Which excitation classes a density-matrix bound needs: acrolein (H₂CCHCHO), (8e, 8o)

The model geometry is planar Cs, with these bond lengths in Å: C1–C2 1.33; C2–C3 1.46; C3–O 1.20; C1–H1 1.08; C1–H2 1.08; C2–H3 1.08; C3–H4 1.11. Angles: C3–C2–C1 122°, O–C3–C2 125°, H3–C2–C1 122°, H1–C1–C2 122°, H2–C1–C2 121°, H4–C3–C2 114°. Dihedrals: O–C3–C2–C1 180°, C3–C2–C1–H1 180°. H is the Coulomb Hamiltonian of 8 electrons in the 8 natural orbitals of a ¹A′ CASSCF/def2-SVP solution, with 11 inner orbitals (11 a′) kept full. This finite model is defined by its integrals in double precision, and its lower bounds say nothing about the continuum.

Orbitals (Cs labels; main atomic weights):
1 (a′): σ(C2–C3); C2 2p 36%, C3 2p 30%, C2/C3 2s 23%
2 (a′): σ(C1–H1); H1 1s 41%, C1 2p 38%
3 (a″): π(C–C, C–O); C3 2p 32%, O 2p 29%, C2 2p 25%
4 (a″): π(C1–C2, C3–O); O 2p 34%, C1 2p 33%, C2 2p 25%
5 (a″): π*(C1–C2, C3–O); C1 2p 37%, C3 2p 24%, O 2p 22%
6 (a″): π*(C–C, C–O); C3 2p 36%, C2 2p 33%, C1 2p 16%
7 (a′): σ*(C1–H1); H1 1s 52%, C1 2p 23%
8 (a′): σ*(C2–C3); C2 2p 29%, C3 2p 24%, C3 2s 21%

The determinant Φ with occupations |22220000⟩ lies at −190.6144 hartree. E is H's lowest singlet eigenvalue, in millihartree (mEh) from there, and −E will be called the correlation energy. If operators are sorted by whether each index is filled or empty in Φ, which classes tighten the lower bound?

Energy bounds are rounded outwards (lower ones down, upper ones up). The gaps and percentages that follow come from the printed numbers.

⟨H⟩ is linear in the one- and two-electron density matrices (the moments), so its minimum under conditions that every state obeys is a lower bound, here certified in interval arithmetic. The minimizing moments are called the optimum. With annihilators a, occupations n = a†a and their total N, ⟨B†B⟩ ≥ 0 for any linear combination B of monomials aa (D), a†a† (Q) or a†a (G). For aaa (T1) or a†aa (T2), the three-electron terms cancel in ⟨B†B + BB†⟩ ≥ 0. The moments are spin-invariant, and obey the sum rules ⟨X(N − 8)⟩ = ⟨XS_z⟩ = 0 for X = 1 or a†a.

Full CI (900 ¹A′ functions) gives a state Ψ with the leading weights |22220000⟩ 0.902, |22111100⟩ 0.031, |22202000⟩ 0.028, |22022000⟩ 0.0077, |20220020⟩ 0.0060, |22020200⟩ 0.0046 and occupations 1.984, 1.981, 1.936, 1.897, 0.111, 0.057, 0.018, 0.016. Ψ proves E ≤ −101.959 and is numerically exact, so a lower bound's gap to that is its own slack. DQG gives E ≥ −112.51 in 0.6 s, a gap of 10.551 mEh, or 10% of the correlation energy.

Write o for an annihilator on the filled orbitals 1, 2, 3 and 4, and v for one on the empty 5, 6, 7 and 8. The column Φ has ⟨B†B⟩, or ⟨B†B + BB†⟩, in Φ for a monomial B on distinct spin orbitals. Moments are uncertified. Barring one class of monomials from the B of DQG gives:
class | monomials | Φ | E ≥ without it | factor on the gap
oo (D) | C(8,2) = 28 | 1 | −115.26 | ×1.26
ov (D) | 8×8 = 64 | 0 | −115.13 | ×1.25
vv (D) | C(8,2) = 28 | 0 | −115.30 | ×1.26
o†o† (Q) | C(8,2) = 28 | 0 | −115.54 | ×1.29
o†v† (Q) | 8×8 = 64 | 0 | −113.36 | ×1.08
v†v† (Q) | C(8,2) = 28 | 1 | −115.45 | ×1.28
o†o (G) | 8×8 = 64 | 0 | −306 | ×19.3
o†v (G) | 8×8 = 64 | 0 | −288.0 | ×17.6
v†o (G) | 8×8 = 64 | 1 | −233.9 | ×12.5
v†v (G) | 8×8 = 64 | 0 | −325 | ×21.1

Without vv, the optimum violates D, for example on orbitals 4 [π(C1–C2, C3–O)], 5 [π*(C1–C2, C3–O)] and 7 [σ*(C1–H1)]. Take B₁ = a₄↓a₄↑, B₂ = a₅↓a₅↑ and B₃ = a₇↓a₇↑.
rounded mean of | Ψ | optimum
B₁†B₁ = n₄↑n₄↓ | 0.931 | 0.933
B₂†B₂ = n₅↑n₅↓ | 0.038 | 0.043
B₃†B₃ = n₇↑n₇↓ | 0.008 | 0.009
B₁†B₂ = a†₄↑a†₄↓a₅↓a₅↑ | −0.164 | −0.184
B₁†B₃ = a†₄↑a†₄↓a₇↓a₇↑ | −0.002 | −0.021
B₂†B₃ = a†₅↑a†₅↓a₇↓a₇↑ | 0.001 | −0.014
For B = B₁ + 4B₂ + 4B₃, the last column gives ⟨B†B⟩ = 0.933 + 16×0.043 + 16×0.009 − 8×0.184 − 8×0.021 − 32×0.014 = −0.323, against 0.371 in Ψ.

Without o†o†, the optimum violates Q, for example on orbitals 1 [σ(C2–C3)], 4 [π(C1–C2, C3–O)] and 5 [π*(C1–C2, C3–O)]. Take B₁ = a†₅↑a†₅↓, B₂ = a†₄↑a†₄↓ and B₃ = a†₁↑a†₁↓.
rounded mean of | Ψ | optimum
B₁†B₁ = (1−n₅↑)(1−n₅↓) = 1 − n₅↑ − n₅↓ + n₅↑n₅↓ | 0.927 | 0.925
B₂†B₂ = (1−n₄↑)(1−n₄↓) = 1 − n₄↑ − n₄↓ + n₄↑n₄↓ | 0.035 | 0.039
B₃†B₃ = (1−n₁↑)(1−n₁↓) = 1 − n₁↑ − n₁↓ + n₁↑n₁↓ | 0.005 | 0.006
B₁†B₂ = a₅↓a₅↑a†₄↑a†₄↓ = a†₄↑a†₄↓a₅↓a₅↑ | −0.164 | −0.180
B₁†B₃ = a₅↓a₅↑a†₁↑a†₁↓ = a†₁↑a†₁↓a₅↓a₅↑ | −0.014 | −0.072
B₂†B₃ = a₄↓a₄↑a†₁↑a†₁↓ = a†₁↑a†₁↓a₄↓a₄↑ | 0.003 | −0.004
For B = B₁ + 3B₂ + 3B₃, the last column gives ⟨B†B⟩ = 0.925 + 9×0.039 + 9×0.006 − 6×0.180 − 6×0.072 − 18×0.004 = −0.254, against 0.273 in Ψ.

Without v†v, the optimum violates G, for example on orbitals 2 [σ(C1–H1)], 7 [σ*(C1–H1)] and 8 [σ*(C2–C3)]. Take B₁ = a†₇↑a₈↓ and B₂ = a†₂↑a₈↓.
rounded mean of | Ψ | optimum
B₁†B₁ = (1−n₇↑)n₈↓ = n₈↓ − n₇↑n₈↓ | 0.007 | 0.026
B₂†B₂ = (1−n₂↑)n₈↓ = n₈↓ − n₂↑n₈↓ | 0.001 | 0.012
B₁†B₂ = −n₈↓a†₂↑a₇↑ | 0.000 | 0.113
In the last column the cross term's size exceeds the Cauchy–Schwarz limit √(0.026×0.012) = 0.018. For B = B₁ − B₂, ⟨B†B⟩ = 0.026 + 0.012 − 2×0.113 = −0.188, against 0.008 in Ψ.

Now add one three-index class to DQG. An eigenvalue is the least value of a condition's mean square over B with coefficients of norm 1, here at the DQG optimum (– if above −10⁻⁵).
class | monomials | Φ | eigenvalue | E ≥ | gap closed
ooo (T1) | C(8,3) = 56 | 1 | – | −112.51 | 0%
oov (T1) | C(8,2)×8 = 224 | 0 | −0.0046 | −108.70 | 36%
ovv (T1) | 8×C(8,2) = 224 | 0 | −0.0050 | −109.62 | 27%
vvv (T1) | C(8,3) = 56 | 1 | – | −112.51 | 0%
o†oo (T2) | 8×C(8,2) = 224 | 0 | −0.0018 | −112.34 | 1.6%
o†ov (T2) | 8×8×8 = 512 | 0 | −0.0050 | −109.27 | 31%
o†vv (T2) | 8×C(8,2) = 224 | 1 | – | −112.51 | 0%
v†oo (T2) | 8×C(8,2) = 224 | 1 | – | −112.51 | 0%
v†ov (T2) | 8×8×8 = 512 | 0 | −0.0051 | −109.67 | 27%
v†vv (T2) | 8×C(8,2) = 224 | 0 | −0.0013 | −112.46 | 0.5%

Within oov, the DQG optimum violates T1, for example on orbitals 1 [σ(C2–C3)], 3 [π(C–C, C–O)] and 8 [σ*(C2–C3)]. Take B₁ = a₈↑a₃↓a₁↑ and B₂ = a₈↓a₃↑a₁↑ (braces are anticommutators).
rounded mean of | Ψ | DQG
{B₁†, B₁} = n₁↑n₃↓n₈↑ + (1−n₁↑)(1−n₃↓)(1−n₈↑) = 1 − n₁↑ − n₃↓ − n₈↑ + n₁↑n₃↓ + n₁↑n₈↑ + n₃↓n₈↑ | 0.0017 | 0.0004
{B₂†, B₂} = n₁↑n₃↑n₈↓ + (1−n₁↑)(1−n₃↑)(1−n₈↓) | 0.0018 | 0.0000
{B₁†, B₂} = [n₁↑ + (1−n₁↑)]a†₃↓a†₈↑a₈↓a₃↑ = a†₃↓a†₈↑a₈↓a₃↑ | 0.0004 | 0.0021
In the last column B₂ has a mean square of about zero, which by Cauchy–Schwarz leaves no room for such a cross term. For B = B₁ − B₂, ⟨B†B + BB†⟩ = 0.0004 + 0.0000 − 2×0.0021 = −0.0038, against 0.0027 in Ψ. Alone, this 2×2 block gives E ≥ −112.49, closing 0.2% of the gap.

Two classes in the same B also bring their cross terms. The best six of the 21 pairs within T1 or T2:
pair | their separate shares | E ≥ | gap closed
oov with ovv | 36% and 27% | −106.01 | 62%
o†oo with v†ov | 1.6% and 27% | −106.55 | 56%
o†ov with v†vv | 31% and 0.5% | −106.73 | 55%
o†ov with v†ov | 31% and 27% | −106.84 | 54%
oov with vvv | 36% and 0% | −107.30 | 49%
ooo with ovv | 0% and 27% | −107.36 | 49%

Across oov and ovv, the DQG optimum violates T1, for example on orbitals 3 [π(C–C, C–O)], 4 [π(C1–C2, C3–O)], 5 [π*(C1–C2, C3–O)] and 6 [π*(C–C, C–O)]. Take B₁ = a₅↓a₅↑a₃↑, B₂ = a₆↓a₆↑a₃↑ and B₃ = a₆↓a₄↑a₃↑.
rounded mean of | Ψ | DQG
{B₁†, B₁} = n₃↑n₅↑n₅↓ + (1−n₃↑)(1−n₅↑)(1−n₅↓) = 1 − n₃↑ − n₅↑ − n₅↓ + n₃↑n₅↑ + n₃↑n₅↓ + n₅↑n₅↓ | 0.03489 | 0.03874
{B₂†, B₂} = n₃↑n₆↑n₆↓ + (1−n₃↑)(1−n₆↑)(1−n₆↓) | 0.01272 | 0.00940
{B₃†, B₃} = n₃↑n₄↑n₆↓ + (1−n₃↑)(1−n₄↑)(1−n₆↓) | 0.00222 | 0.00128
{B₁†, B₂} = [n₃↑ + (1−n₃↑)]a†₅↑a†₅↓a₆↓a₆↑ = a†₅↑a†₅↓a₆↓a₆↑ | 0.01742 | 0.01902
{B₁†, B₃} = [n₃↑ + (1−n₃↑)]a†₅↑a†₅↓a₆↓a₄↑ = a†₅↑a†₅↓a₆↓a₄↑ | 0.00041 | −0.00114
{B₂†, B₃} = [n₃↑n₆↓ − (1−n₃↑)(1−n₆↓)]a†₆↑a₄↑ = −(1 − n₃↑ − n₆↓)a†₆↑a₄↑ | 0.00092 | 0.00023
For B = B₁ − 2B₂ + B₃, the last column gives ⟨B†B + BB†⟩ = 0.03874 + 4×0.00940 + 0.00128 − 4×0.01902 − 2×0.00114 − 4×0.00023 = −0.00166, against 0.01545 in Ψ. Alone, this 3×3 block gains next to nothing.

Across o†oo and v†ov, the DQG optimum violates T2, for example on orbitals 3 [π(C–C, C–O)], 4 [π(C1–C2, C3–O)], 5 [π*(C1–C2, C3–O)] and 6 [π*(C–C, C–O)]. Take B₁ = a†₅↓a₆↑a₃↑ and B₂ = a†₃↓a₄↑a₃↑.
rounded mean of | Ψ | DQG
{B₁†, B₁} = n₃↑(1−n₅↓)n₆↑ + (1−n₃↑)n₅↓(1−n₆↑) = n₅↓ − n₃↑n₅↓ + n₃↑n₆↑ − n₅↓n₆↑ | 0.0131 | 0.0088
{B₂†, B₂} = n₃↑(1−n₃↓)n₄↑ + (1−n₃↑)n₃↓(1−n₄↑) | 0.0023 | 0.0013
{B₁†, B₂} = [n₃↑ + (1−n₃↑)]a†₃↓a†₆↑a₅↓a₄↑ = a†₃↓a†₆↑a₅↓a₄↑ | 0.0027 | 0.0050
In the last column the cross term's size exceeds the Cauchy–Schwarz limit √(0.0088×0.0013) = 0.0034. For B = B₁ − 2B₂, ⟨B†B + BB†⟩ = 0.0088 + 4×0.0013 − 4×0.0050 = −0.0060, against 0.0115 in Ψ. Alone, this 2×2 block gives E ≥ −112.49, closing 0.2% of the gap.

From the best pair, classes are added according to the eigenvalue that they expose at the last optimum.
added | eigenvalue | spin-adapted operators | E ≥ | gap over −E | DQG gap closed | seconds
oov, ovv | −0.0053 | 176 | −106.01 | 4.0% | 62% | 0.8
ooo | −0.0033 | 200 | −104.41 | 2.4% | 77% | 0.6
vvv | −0.00044 | 224 | −104.02 | 2.0% | 80% | 0.7
o†ov, v†oo | −0.0011 | 504 | −103.844 | 1.8% | 82% | 1.1
v†vv | −0.0016 | 592 | −103.222 | 1.2% | 88% | 1.4
v†ov | −0.00045 | 784 | −102.769 | 0.79% | 92% | 3.1
o†oo | −0.00024 | 872 | −102.370 | 0.40% | 96% | 4.5
o†vv | −0.00008 | 960 | −102.165 | 0.20% | 98% | 5.4

With 18% of the operators, oov and ovv bring 63% of what all of T1 and T2 bring.